A correlation in the Ising ferromagnet in a field on the square lattice

The infinite square lattice has a site at each integer (x,y). Bonds join sites that differ by (1,0) or (0,1). Each site has a spin + or −, and δᵢⱼ is 1 for equal spins and 0 otherwise, while uᵢ is 1 for + and 0 for −. The Boltzmann weight has a factor (3/2)^δᵢⱼ for each bond and (4/3)^uᵢ for each site. Up to a shift of the energy's zero, that is H = −ΣJσᵢσⱼ − hΣσᵢ with βJ = 0.203 and βh = 0.144. Bound ⟨δᵢⱼ⟩ on sites (0,0) and (0,1), averaged over the lattice's symmetries, in any periodic Gibbs state.

Bounds are rounded outwards (lower ones down, upper ones up), and the gaps between them come from the printed numbers.

Averaging over lattice symmetries keeps a state Gibbs. In a Gibbs state any finite set of free sites has Boltzmann probabilities given its boundary (the Dobrushin–Lanford–Ruelle equations), but the boundary's distribution is unknown. So any quantity's average lies between its least and greatest conditional mean, and terms that average to zero by symmetry may be added to it first. The tables give these conditional means, with one boundary state for each distinct row of means, and in each ⟨X⟩ is the wanted average.

Let site 0 = (0,0) be free, with the boundary 1 = (1,0), 2 = (−1,0), 3 = (0,1), 4 = (0,−1). Take X = (δ₀₁ + δ₀₂ + δ₀₃ + δ₀₄)/4, Y = u₀ and V = (u₁ + u₂ + u₃ + u₄)/4. By symmetry ⟨Y⟩ = ⟨V⟩.
boundary | odds +:− | X | Y | V | X + (7/4)(Y − V) | X + (3/13)(Y − V)
++++ | 27:4 | 27/31 | 27/31 | 1 | 0.645 | 339/403
+++− | 3:1 | 5/8 | 3/4 | 3/4 | 5/8 | 0.625
++−− | 4:3 | 1/2 | 4/7 | 1/2 | 5/8 | 0.516
+−−− | 16:27 | 97/172 | 16/43 | 1/4 | 0.778 | 0.592
−−−− | 64:243 | 243/307 | 64/307 | 0 | 1.156 | 0.840
X + (7/4)(Y − V) is least at +++− and ++−−, so ⟨X⟩ ≥ 5/8. X + (3/13)(Y − V) is greatest at ++++, so ⟨X⟩ ≤ 339/403.

Let sites 0 = (0,0) and 1 = (0,1) be free, with the boundary 2 = (1,0), 3 = (−1,0), 4 = (0,−1), 5 = (1,1), 6 = (−1,1), 7 = (0,2). Take X = δ₀₁, Y = (δ₀₂ + δ₀₃ + δ₁₅ + δ₁₆)/4, V = (u₀ + u₁)/2 and W = (u₂ + u₃ + u₄ + u₅ + u₆ + u₇)/6. By symmetry ⟨X⟩ = ⟨Y⟩ and ⟨V⟩ = ⟨W⟩.
boundary | odds ++:+−:−+:−− | X | Y | V | W | X − (5/11)(X − Y) + (6/5)(V − W) | X + (5/13)(X − Y) + (2/9)(V − W)
++++++ | 81:12:12:4 | 85/109 | 93/109 | 93/109 | 1 | 0.637 | 0.7190
+++++− | 27:9:4:3 | 30/43 | 67/86 | 67/86 | 5/6 | 0.670 | 0.654
++++−+ | 27:9:4:3 | 30/43 | 115/172 | 67/86 | 5/6 | 0.619 | 0.697
++++−− | 108:81:16:27 | 135/232 | 305/464 | 313/464 | 2/3 | 0.626 | 0.555
+++−−+ | 108:81:16:27 | 135/232 | 297/464 | 313/464 | 2/3 | 0.618 | 0.561
+++−−− | 432:729:64:243 | 0.460 | 0.726 | 0.564 | 1/2 | 0.658 | 0.372
++−++− | 12:4:4:3 | 15/23 | 16/23 | 16/23 | 2/3 | 0.707 | 0.642
++−+−+ | 12:4:4:3 | 15/23 | 55/92 | 16/23 | 2/3 | 0.662 | 0.680
++−+−− | 48:36:16:27 | 75/127 | 295/508 | 74/127 | 1/2 | 0.685 | 0.613
++−−−+ | 48:36:16:27 | 75/127 | 147/254 | 74/127 | 1/2 | 0.684 | 0.613
++−−−− | 192:324:64:243 | 435/823 | 0.658 | 386/823 | 1/3 | 0.750 | 0.509
+−++−+ | 12:4:4:3 | 15/23 | 1/2 | 16/23 | 2/3 | 1563/2530 | 0.717
+−++−− | 48:36:16:27 | 75/127 | 1/2 | 74/127 | 1/2 | 0.649 | 0.644
+−+−−+ | 48:36:16:27 | 75/127 | 253/508 | 74/127 | 1/2 | 0.648 | 0.645
+−+−−− | 192:324:64:243 | 435/823 | 0.5945 | 386/823 | 1/3 | 0.721 | 0.533
+−−+−− | 64:48:48:81 | 145/241 | 1/2 | 112/241 | 1/3 | 0.713 | 0.670
+−−−−+ | 64:48:48:81 | 145/241 | 499/964 | 112/241 | 1/3 | 0.721 | 0.663
+−−−−− | 256:432:192:729 | 0.612 | 0.611 | 0.353 | 1/6 | 0.835 | 0.654
−−+−−+ | 64:48:48:81 | 145/241 | 129/241 | 112/241 | 1/3 | 0.729 | 0.656
−−+−−− | 256:432:192:729 | 0.612 | 0.647 | 0.353 | 1/6 | 0.852 | 0.640
−−−−−− | 1024:1728:1728:6561 | 0.687 | 0.751 | 0.249 | 0 | 1.015 | 0.718
X − (5/11)(X − Y) + (6/5)(V − W) is least at +−++−+, so ⟨X⟩ ≥ 1563/2530. X + (5/13)(X − Y) + (2/9)(V − W) is greatest at ++++++, so ⟨X⟩ ≤ 0.7190.

Using every such identity gives a linear program for the boundary states' probabilities. Each row below adds one set of free sites, which replaces any that it contains. Gaps are relative to |⟨δᵢⱼ⟩ − 1/2|, the distance from random states, which is 0.156 at the last row's midpoint.
region added | unknowns | ⟨δᵢⱼ⟩ ≥ | ⟨δᵢⱼ⟩ ≤ | gap | time
each single site | 6 | 0.625 | 0.841 | 138% | 0.02 s
(0,0), (0,1) | 24 | 0.637 | 0.703 | 42% | 0.02 s
(0,0), (1,0), (0,1) | 72 | 0.645 | 0.674 | 19% | 0.04 s
(0,0), (0,1), (0,2) | 156 | 0.648 | 0.673 | 16% | 0.1 s
(0,0), (1,0), (0,1), (1,1) | 127 | 0.648 | 0.673 | 16% | 0.07 s
(1,−1), (0,0), (1,0), (2,0), (1,1) | 94 | 0.648 | 0.673 | 16% | 0.1 s
(1,−1), (0,0), (1,0), (2,0), (0,1), (1,1) | 272 | 0.6522 | 0.6613 | 5.8% | 1 s
(1,−1), (2,−1), (0,0), (1,0), (2,0), (0,1), (1,1) | 288 | 0.6530 | 0.6593 | 4.0% | 2 s
(1,−1), (0,0), (1,0), (2,0), (0,1), (1,1), (2,1), (1,2) | 576 | 0.6534 | 0.6583 | 3.1% | 9 s

In row 6, the range is [0.583, 0.740] from one region and its own symmetries alone, [0.646, 0.683] with identities between single sites and [0.648, 0.673] with those between pairs. With the weight (3/2)^(δᵢⱼ) changed to w^(δᵢⱼ), row 6 gives [0.548, 0.551] at w = 8/7, [0.576, 0.583] at w = 5/4, [0.834, 0.852] at w = 2 and [0.721, 0.976] at w = 3.